A characteristic polynomial for the spin-1 XXZ model on the complete graph of five sites

The bonds ⟨ij⟩ are 1–2, 1–3, 1–4, 1–5, 2–3, 2–4, 2–5, 3–4, 3–5, 4–5. H = Σ J [Δ SᵢᶻSⱼᶻ − SᵢˣSⱼˣ − SᵢʸSⱼʸ], in the sector whose total Sᶻ is N below its maximum. Enclose the lowest eigenvalue E₀ for
  (a) N = 5; J = 2; Δ = 1
  (b) N = 5; J = 2; Δ = −1/2
  (c) N = 5; J = 2; Δ = 0
  (d) N = 5; J = 2; Δ = 4

Bounds are rounded outwards (lower ones down, upper ones up). Percentages come from the rounded numbers as printed.

(a) Label each site by its number m of steps down from Sᶻ = 1, and write each coefficient as ψ times the root of the product of the binomial coefficients C(2, m). No off-diagonal element is positive, so by Perron–Frobenius some ground state is nonnegative and has every symmetry. Up to the site permutations (1 2 3 4 5) and (1 2), and flipping all spins, the amplitudes (with their weights) are ψ₁ on 22100 (60), ψ₂ on 21110 (160), ψ₃ on 11111 (32). The weight w counts the configurations that share an amplitude, times that product. H is symmetric for the squared norm Σ wψ², and ⟨H⟩ = Σ wψ(Hψ)/Σ wψ². On the amplitudes, H acts as
  (Hψ)₁ = −12ψ₁ − 16ψ₂
  (Hψ)₂ = −6ψ₁ − 14ψ₂ − 4ψ₃
  (Hψ)₃ = −20ψ₂
The sums of the principal minors, size by size, are −12 − 14 = −26; 72 − 80 = −8; 960. So q(x) = det(x − H) = x³ + 26x² − 8x − 960.

Expand about a whole number just below the spectrum: q(−25 + u) = u³ − 49u² + 567u − 135. The roots u are real because H is Hermitian, and positive because the signs alternate. With cₖ the coefficient of uᵏ, Σ 1/u = −c₁/c₀ and Σ 1/u² = (c₁² − 2c₀c₂)/c₀², and each sum exceeds the term of the lowest root. Σ 1/u = 21/5 gives E₀ ≥ −24.7620 (Newton's step), and Σ 1/u² = (567² − 2·135·49)/135² gives E₀ ≥ −25 + 135/√308259 ≥ −24.7569. The quotient of the sums is a weighted mean of the roots, so E₀ ≤ −25 + 567·135/308259 ≤ −24.7516. The trial state ψ = (5, 4, 3) has Hψ = (−124, −98, −80) and ⟨H⟩ = (−37200 − 62720 − 7680)/(1500 + 2560 + 288) ≤ −24.7470.

Hence −24.7569 ≤ E₀ ≤ −24.7516, a gap of 0.026% of the upper bound's depth below the best unsymmetrized configuration (at −4). Numerically (uncertified) E₀ ≈ −24.75682, so the upper bound has 98% of the slack.

(b) Now
  (Hψ)₁ = −6ψ₁ − 16ψ₂
  (Hψ)₂ = −6ψ₁ − 11ψ₂ − 4ψ₃
  (Hψ)₃ = −20ψ₂
The minors add to −6 − 11 = −17; −30 − 80 = −110; 480. So q(x) = x³ + 17x² − 110x − 480.

Now q(−22 + u) = u³ − 49u² + 594u − 480. Σ 1/u = 99/80 gives E₀ ≥ −21.1920, and Σ 1/u² = (594² − 2·480·49)/480² gives E₀ ≥ −22 + 480/√305796 ≥ −21.1320. Their quotient gives E₀ ≤ −22 + 594·480/305796 ≤ −21.0676. The trial state ψ = (1, 1, 1) has Hψ = (−22, −21, −20) and ⟨H⟩ = (−1320 − 3360 − 640)/(60 + 160 + 32) = −190/9 ≤ −21.1111.

Hence −21.1320 ≤ E₀ ≤ −21.1111, a gap of 0.099% of the trial energy's depth below the best unsymmetrized configuration (at 0). Numerically E₀ ≈ −21.1307, so the upper bound has 94% of the slack.

(c) Now
  (Hψ)₁ = −8ψ₁ − 16ψ₂
  (Hψ)₂ = −6ψ₁ − 12ψ₂ − 4ψ₃
  (Hψ)₃ = −20ψ₂
The minors add to −8 − 12 = −20; −80; 640. So q(x) = x³ + 20x² − 80x − 640.

Now q(−23 + u) = u³ − 49u² + 587u − 387. Σ 1/u = 587/387 gives E₀ ≥ −22.3408, and Σ 1/u² = (587² − 2·387·49)/387² gives E₀ ≥ −23 + 387/√306643 ≥ −22.3012. Their quotient gives E₀ ≤ −23 + 587·387/306643 ≤ −22.2591. The trial state ψ = (8, 7, 6) has Hψ = (−176, −156, −140) and ⟨H⟩ = (−84480 − 174720 − 26880)/(3840 + 7840 + 1152) = −8940/401 ≤ −22.2942.

Hence −22.3012 ≤ E₀ ≤ −22.2942, a gap of 0.031% of the trial energy's depth below the best unsymmetrized configuration (at 0). Numerically E₀ ≈ −22.30045, so the upper bound has 89% of the slack.

(d) Now
  (Hψ)₁ = −24ψ₁ − 16ψ₂
  (Hψ)₂ = −6ψ₁ − 20ψ₂ − 4ψ₃
  (Hψ)₃ = −20ψ₂
The minors add to −24 − 20 = −44; 384 − 80 = 304; 1920. So q(x) = x³ + 44x² + 304x − 1920.

Now q(−34 + u) = u³ − 58u² + 780u − 696. Σ 1/u = 65/58 gives E₀ ≥ −33.1077, and Σ 1/u² = (780² − 2·696·58)/696² gives E₀ ≥ −34 + 696/√527664 ≥ −33.0419. Their quotient gives E₀ ≤ −34 + 780·696/527664 ≤ −32.9711. The trial state ψ = (9, 5, 3) has Hψ = (−296, −166, −100) and ⟨H⟩ = (−159840 − 132800 − 9600)/(4860 + 4000 + 288) ≤ −33.0389.

Hence −33.0419 ≤ E₀ ≤ −33.0389, a gap of 0.018% of the trial energy's depth below the best unsymmetrized configuration (at −16). Numerically E₀ ≈ −33.04035, so the lower bound has 52% of the slack.